Order of two Bloch levels at k = (0, 0, 1) in a face-centred orthorhombic lattice with space group Fmmm

A particle in the infinite continuum has H = −∇² + V, with

V = −3 C₁ + C₂
C₁ = cos x cos y cos z
C₂ = cos 2x cos 2z

The coordinates are the phases bᵢ·r of the conventional cell's reciprocal basis, so ∇² = ∂x² + 0.75∂y² + 1.25∂z², with energies in units of ħ²b₁²/2m. Reciprocal vectors G = (h, j, l) have integer entries that are all even or all odd, and |G|² = h² + 0.75j² + 1.25l².

At Bloch vector k = (0, 0, 1), sector A is even under (x, y, z) → (−x, y, z), (x, −y, z) and (−x, y, −z). Sector B is even under (−x, y, z) and (x, −y, z), and odd under (−x, y, −z). Bound their lowest levels, E_A and E_B, and Δ = E_B − E_A.

Bounds are rounded outwards (lower ones down, upper ones up). Percentages, and bounds on Δ for this V, come from the printed numbers.

Term by term V ≥ −(3×1 + 1×1) = −4, and subdividing the cell proves V ≥ v = −2.13.

Sector A has symmetrized waves of kinetic energy 1.25, 1.75, 4.25, …, of which eight are needed.

function | kinetic energy t | mean square
f₁ = cos z | 1.25 | 1/2
f₂ = cos x cos y | 1.75 | 1/4
f₃ = cos 2y cos z | 4.25 | 1/4
f₄ = cos 2x cos z | 5.25 | 1/4
f₅ = cos x cos y cos 2z | 6.75 | 1/8
f₆ = cos 2x cos 2y cos z | 8.25 | 1/8
f₇ = cos 3x cos y cos 2z | 14.75 | 1/8
f₈ = cos 2x cos 3z | 15.25 | 1/4

C₁f₁ = (1/2) f₂ + (1/2) f₅
C₂f₁ = (1/2) f₄ + (1/2) f₈
Vf₁ = −1.5 f₂ + 0.5 f₄ − 1.5 f₅ + 0.5 f₈
C₁f₂ = (1/4) f₁ + (1/4) f₃ + (1/4) f₄ + (1/4) f₆
C₂f₂ = (1/2) f₅ + (1/2) f₇
Vf₂ = −0.75 f₁ − 0.75 f₃ − 0.75 f₄ + 0.5 f₅ − 0.75 f₆ + 0.5 f₇

So f₁ has energy θ = 1.25, and squared couplings (after normalization) w₂ = 1.5²/2 = 1.125, w₄ = 0.5²/2 = 0.125, w₅ = 1.5²/4 = 0.5625 and w₈ = 0.5²/2 = 0.125. Orthogonal to f₁ and f₂, H ≥ t + v ≥ 4.25 − 2.13 = 2.12. So E = 0.21 is a lower bound if the Schur complement of H − E on f₁ and f₂ is nonnegative. Each other function lowers that by at most the product of its couplings over t + v − E, which leaves 1/2 × [[a, b], [b, c]], with
a = 1.04 − 0.125/2.91 − 0.5625/4.41 − 0.125/12.91 ≥ 0.859
c = 0.77 − 0.28125/1.91 − 0.28125/2.91 − 0.0625/4.41 − 0.140625/5.91 − 0.0625/12.41 ≥ 0.483
|b| = |−0.75 + 0.1875/2.91 + 0.1875/4.41| ≤ 0.644
As a > 0 and ac ≥ b², E_A ≥ 0.21. From above, f₁ + u f₂ has energy (1.25 − 1.5 u + 0.875 u²)/(1 + 0.5 u²), and u = 1.1 gives E_A ≤ 0.42.

Sector B starts at t = 1.25, 4.25, 5.25, …, of which eleven are needed.

function | t | mean square
g₁ = sin z | 1.25 | 1/2
g₂ = cos 2y sin z | 4.25 | 1/4
g₃ = cos 2x sin z | 5.25 | 1/4
g₄ = cos x cos y sin 2z | 6.75 | 1/8
g₅ = cos 2x cos 2y sin z | 8.25 | 1/8
g₆ = sin 3z | 11.25 | 1/2
g₇ = cos 2y sin 3z | 14.25 | 1/4
g₈ = cos 2x sin 3z | 15.25 | 1/4
g₉ = cos 2x cos 2y sin 3z | 18.25 | 1/8
g₁₀ = cos x cos y sin 4z | 21.75 | 1/8
g₁₁ = cos 3x cos y sin 4z | 29.75 | 1/8

C₁g₁ = (1/2) g₄
C₂g₁ = −(1/2) g₃ + (1/2) g₈
Vg₁ = −0.5 g₃ − 1.5 g₄ + 0.5 g₈
C₁g₄ = (1/8) g₁ + (1/8) g₂ + (1/8) g₃ + (1/8) g₅ + (1/8) g₆ + (1/8) g₇ + (1/8) g₈ + (1/8) g₉
C₂g₄ = (1/4) g₁₀ + (1/4) g₁₁
Vg₄ = −0.375 g₁ − 0.375 g₂ − 0.375 g₃ − 0.375 g₅ − 0.375 g₆ − 0.375 g₇ − 0.375 g₈ − 0.375 g₉ + 0.25 g₁₀ + 0.25 g₁₁

Here θ = 1.25, and w₃ = 0.5²/2 = 0.125, w₄ = 1.5²/4 = 0.5625 and w₈ = 0.5²/2 = 0.125. Keeping g₁ and g₄, with E = 1.046 below 4.25 − 2.13:
a = 0.204 − 0.125/2.074 − 0.125/12.074 ≥ 0.1333
c = 1.426 − 0.0703125/1.074 − 0.0703125/2.074 − (9/256)/5.074 − 0.140625/8.074 − 0.0703125/11.074 − 0.0703125/12.074 − (9/256)/15.074 − 0.015625/18.574 − 0.015625/26.574 ≥ 1.2863
|b| = |−0.375 − 0.09375/2.074 + 0.09375/12.074| ≤ 0.4125
As a > 0 and ac ≥ b², E_B ≥ 1.046. From above, g₁ + u g₄ has energy (1.25 − 0.75 u + 1.6875 u²)/(1 + 0.25 u²), and u = 0.27 gives E_B ≤ 1.150.

So far 0.626 ≤ Δ ≤ 0.94, which already puts A lower. Now let P project on a sector's n functions of least kinetic energy, listed above or not. Ritz's upper bound ignores the rest. Schur's lower bound keeps the couplings to them, but lowers V to −2.13 among them. Aronszajn's lowers W = V + 2.13 ≥ 0 to WP(PWP)⁻¹PW, and also bounds the second level, which Temple's inequality needs.

sector | n | Ritz (upper) | Schur | Aronszajn | Temple | (upper − best lower)/splitting | time
A | 1 | 1.25 | −0.94 | −0.50 | −4.46 | 217% | 5 ms
A | 3 | 0.353 | 0.270 | 0.279 | 0.068 | 9.2% | 5 ms
A | 7 | 0.2994 | 0.2913 | 0.2914 | 0.2461 | 0.99% | 5 ms
A | 17 | 0.29240 | 0.29227 | 0.29228 | 0.29103 | 0.015% | 6 ms
A | 38 | 0.29229027 | 0.29228947 | 0.29228947 | 0.29227324 | 9.9×10⁻⁵% | 8 ms
B | 1 | 1.25 | 1.02 | 1.04 | 0.31 | 26% | 5 ms
B | 3 | 1.22 | 1.02 | 1.05 | 0.94 | 21% | 6 ms
B | 7 | 1.1036 | 1.0963 | 1.0963 | 1.0736 | 0.91% | 6 ms
B | 16 | 1.09756 | 1.09737 | 1.09737 | 1.09617 | 0.024% | 6 ms
B | 37 | 1.09738831 | 1.09738783 | 1.09738784 | 1.09738130 | 5.8×10⁻⁵% | 9 ms

Hence 0.80509757 ≤ Δ ≤ 0.80509884, and A is lower. Among all the levels at this k (uncertified), E_A is band 1 and E_B is band 2.

First-order perturbation theory gives Δ = 0, missing the splitting. Second order gives 1.25 − 1.125/0.5 − 0.125/4 − 0.5625/5.5 − 0.125/14 ≈ −1.142 for A, which is provably too low, by about 178% of |Δ|. For B it gives 1.25 − 0.125/4 − 0.5625/5.5 − 0.125/14 ≈ 1.108, which is provably too high, by about 1.3% of |Δ|.

With λV in place of V, the two unrounded second-order sums predict Δ ≈ 2.25 λ².

λ | predicted | certified Δ
−1 | 2.25 | [1.05, 1.06]
0.25 | 0.141 | [0.111, 0.112]
0.5 | 0.563 | [0.326, 0.327]
1 | 2.25 | [0.805, 0.806]
2 | 9.00 | [1.68, 1.69]
4 | 36.0 | [2.81, 2.82]